Free energy of the four-level solid-on-solid model on the triangular lattice

The infinite triangular lattice has a site at each integer (x,y). Bonds join sites that differ by (1,0), (0,1) or (1,−1). Each site has a height h = 0 to 3, with steps gᵢⱼ = |hᵢ − hⱼ|, and eᵢ is 1 at either wall (h = 0 or 3) and 0 between them. The Boltzmann weight has a factor (2/3)^gᵢⱼ for each bond and (1/3)^eᵢ for each site. Z sums these weights on a box of N sites with free boundaries. Bound p = lim (ln Z)/N, which is −βf per site.

Bounds are rounded outwards (lower ones down, upper ones up). Gaps and percentages come from the printed numbers, unless stated otherwise.

Give the states 0, 1, 2, 3 independent probabilities (1/35, 142/175, 27/175, 1/175) on every site. By Gibbs–Bogoliubov, p is at least any state's entropy plus its mean log weight, here 0.5890 + 1.0070 ln(2/3) + (6/175) ln(1/3), so p ≥ 0.1430.

Order the sites by y, then x, and write the weight as a product of one factor W per site, which depends on that site and on a few earlier ones, its shield. Summing over the last site turns its W into a number R(shield), and so on backwards, so each site multiplies Z by between min R and max R. Moving a positive factor from some sites in one W to their translates in another leaves p unchanged, and can make R more even. Site 0 is the origin, and its shield is the first k of 1, 2, … = (−1,0), (1,−1), (0,−1), (2,−1), (3,−1), (−2,0), (4,−1). Shield states are listed up to reflecting the heights.

With nothing moved, only the sites that interact with site 0 matter.
W = (2/3)^(g₀₁ + g₀₂ + g₀₃) · (1/3)^e₀. The 32 sums run from R(003) = 0.098765 + 0.197531 + 0.131687 + 0.029264 ≈ 0.4572 to R(111) = 0.099 + 1 + 0.296 + 0.029 = 1.424.
Hence, rounding outwards, 0.4572 ≤ e^p ≤ 1.425, and −0.783 ≤ p ≤ 0.355.

At k = 3, move factors from 1 to 0; 2 to 0; 3 to 0; 1,3 to 0,2 and 2,3 to 0,1.
W = (2/3)^(g₀₁ + g₀₂ + g₀₃) · (1/3)^e₀ · (13/19)^(2e₀ − e₁ − e₂) · (7/10)^(e₀ − e₃) · (21/22)^(g₀₁ + g₀₂ − g₁₃ − g₂₃). The 32 sums run from R(031) = 0.046 + 0.633 + 0.422 + 0.031 = 1.132 to R(110) = 0.0694 + 1.0452 + 0.2822 + 0.0083 ≈ 1.405.
Hence, rounding outwards, 1.131 ≤ e^p ≤ 1.406, and 0.123 ≤ p ≤ 0.341.

Next, arbitrary moved factors are optimized for each side separately, the lower one by a local search. The upper bound is then the Markov entropy decomposition, which replaces the entropy per site by that of a site given its shield. Gaps are relative to Δ = p + 0.6835, the gain over uniformly random states, which is 0.883 at the midpoint of the best bounds.
k | shield states | p ≥ | p ≤ | gap/Δ | time
3 | 32 | 0.170 | 0.254 | 9.5% | 0.2 s
4 | 128 | 0.184 | 0.218 | 3.9% | 0.4 s
5 | 512 | 0.188 | 0.216 | 3.2% | 1 s
6 | 2,048 | 0.193 | 0.208 | 1.7% | 11 s
7 | 8,192 | 0.193 | 0.206 | 1.5% | 29 s

Adding (2,−1) at k = 4 divides the gap by 2.5, while adding (4,−1) at k = 7 removes 13% of it. The Bethe approximation, 0.1771, lies 1.8% of Δ below the best lower bound. At k = 5, the upper bound is 0.355 with nothing moved, 0.297 with one-site factors and 0.216 with pairs, as with all factors. Leaving one site that doesn't interact with site 0 out of the k = 5 shield raises the unrounded upper bound by these shares of Δ: (2,−1) 4.3%, (3,−1) 0.25%.

The local distribution that attains the k = 7 upper bound has, uncertified, ⟨gᵢⱼ⟩ = 0.377 and ⟨eᵢ⟩ = 0.034, against 0.336 and 0.034 in the product state.